Sums of squares for a spin-½ chain with XZX, YIY and XZ terms

Each site n ∈ ℤ has a spin ½, with Pauli matrices Xₙ, Yₙ, Zₙ, and

H = Σₙ [−XₙZₙ₊₁Xₙ₊₂ + 0.75 YₙYₙ₊₂ + 0.5 XₙZₙ₊₁].

Bound the ground-state energy per site, e, by writing H as a constant plus squares.

Bounds are rounded outwards (lower ones down, upper ones up). Gaps come from the printed numbers.

Term by term, e ≥ −2.25. Anticommuting terms do better: (0.75Y₁Y₃ + 0.5X₁Z₂ − X₂Z₃X₄)² = 1.8125, so e ≥ −√1.8125 ≥ −1.347.

A square A†A has a nonnegative mean, and a Pauli string's lies in [−1, 1]. Write ≃ for equality once summed over translates.
A = 4Y₁Z₂ + 3iY₂Y₃ + 6Z₂Y₃ + 5iX₁Z₃ + 4iZ₁X₃ has A†A = 102 + 36X₂ + 88Y₁Y₃ − 92X₁Z₂X₃ + 24Y₁X₂Y₃ + 88Z₁Z₂Z₃ ≃ 102 + 36X₁ + 88Y₁Y₃ − 92X₁Z₂X₃ + 24Y₁X₂Y₃ + 88Z₁Z₂Z₃.
B = 9 + 3X₂Z₃ + X₃Z₄ + 3Y₁Y₃ + 2Y₂Y₄ − X₂Z₃X₄ − 6X₃Z₄X₅ has B†B = 141 − 6X₄ − 12X₅ + 54X₂Z₃ + 18X₃Z₄ + 54Y₁Y₃ + 36Y₂Y₄ − 2X₂Y₃Y₄ − 18X₂Z₃X₄ + 4Z₂Z₃Z₄ − 108X₃Z₄X₅ + 12Y₁Y₂Y₃Y₄ + 12X₂Y₃Y₄X₅ ≃ 141 − 18X₁ + 72X₁Z₂ + 90Y₁Y₃ − 2X₁Y₂Y₃ − 126X₁Z₂X₃ + 4Z₁Z₂Z₃ + 12X₁Y₂Y₃X₄ + 12Y₁Y₂Y₃Y₄.
C = 9 + 5X₃ + X₂Z₃ + 10Y₁Y₃ − 5Y₂Y₄ + 5X₁Z₂X₃ − 11X₂Z₃X₄ has C†C = 378 + 90X₃ − 22X₄ + 50X₁Z₂ + 18X₂Z₃ + 180Y₁Y₃ − 90Y₂Y₄ + 10X₁Y₂Y₃ + 90X₁Z₂X₃ − 100Z₁Z₂Z₃ − 198X₂Z₃X₄ − 50Y₂X₃Y₄ − 110Z₂Z₃Z₄ − 110X₁Y₂Y₃X₄ − 100Y₁Y₂Y₃Y₄ ≃ 378 + 68X₁ + 68X₁Z₂ + 90Y₁Y₃ + 10X₁Y₂Y₃ − 108X₁Z₂X₃ − 50Y₁X₂Y₃ − 210Z₁Z₂Z₃ − 110X₁Y₂Y₃X₄ − 100Y₁Y₂Y₃Y₄.
The summand of H is then ≃ 0.0014 A†A + 0.0063 B†B + 0.00069 C†C − 1.29192 + 0.01608 X₁ − 0.00052 X₁Z₂ − 0.0023 Y₁Y₃ + 0.0057 X₁Y₂Y₃ − 0.00288 X₁Z₂X₃ + 0.0009 Y₁X₂Y₃ − 0.0035 Z₁Z₂Z₃ + 0.0003 X₁Y₂Y₃X₄ − 0.0066 Y₁Y₂Y₃Y₄, so e ≥ −1.3307, after subtracting the sizes of the leftover strings.

Matrix-product states of bond dimension χ give e ≤ −1.110 (χ = 2), −1.157 (χ = 4), −1.172 (χ = 8) and −1.173 (χ = 16 to 32). From its unrounded means, the best has ⟨A†A⟩ = 9.3, ⟨B†B⟩ = 8.04 and ⟨C†C⟩ = 94. With their weights these contribute 0.013 + 0.051 + 0.065 = 0.129 to its excess of about 0.158 over −1.3307, and the leftover strings the rest. The best product state found has −0.750, which puts the correlation energy at about 0.423. Gaps to −1.173 below are fractions of that.

A semidefinite program finds the best squares built from all strings, of limited length, in a window of sites, with leftover terms of H bounded by their size:

most factors | most sites spanned | window | strings | e ≥ | gap | time
1 | 1 | 4 | 13 | −2.25 | 255% | 0.01 s
1 | 1 | 12 | 37 | −2.25 | 255% | 0.03 s
2 | 2 | 4 | 40 | −1.357 | 43% | 0.04 s
2 | 2 | 10 | 112 | −1.289 | 27% | 0.5 s
2 | 3 | 6 | 100 | −1.260 | 21% | 0.3 s
3 | 3 | 4 | 112 | −1.326 | 36% | 0.2 s
3 | 3 | 6 | 208 | −1.221 | 11% | 3 s
2 | 3 | 10 | 184 | −1.244 | 17% | 3 s

So −1.221 ≤ e ≤ −1.173. The lower bound comes from the row (3, 3, 6), by a separate certificate that is not printed. The row (2, 3, 6) falls from −1.260 to −1.312 when the squares may not use Zₙ anywhere, −1.301 without XₙXₙ₊₂, −1.280 without ZₙZₙ₊₁, −1.276 without XₙYₙ₊₂, −1.275 without Xₙ, −1.265 without YₙZₙ₊₁, −1.265 without ZₙYₙ₊₁ and −1.265 without YₙXₙ₊₂. Other strings, which it uses no more than these, were not tested.

uncertified mean | best row's optimum | trial state
XₙZₙ₊₁Xₙ₊₂ | 0.833 | 0.861
YₙYₙ₊₂ | −0.356 | −0.175
XₙZₙ₊₁ | −0.242 | −0.363
Xₙ | −0.233 | −0.362
XₙYₙ₊₁Yₙ₊₂ | −0.237 | −0.328
YₙXₙ₊₁Yₙ₊₂ | 0.049 | 0.051
ZₙZₙ₊₁Zₙ₊₂ | 0.251 | 0.155
XₙYₙ₊₁Yₙ₊₂Xₙ₊₃ | 0.791 | 0.779
YₙYₙ₊₁Yₙ₊₂Yₙ₊₃ | 0.246 | 0.017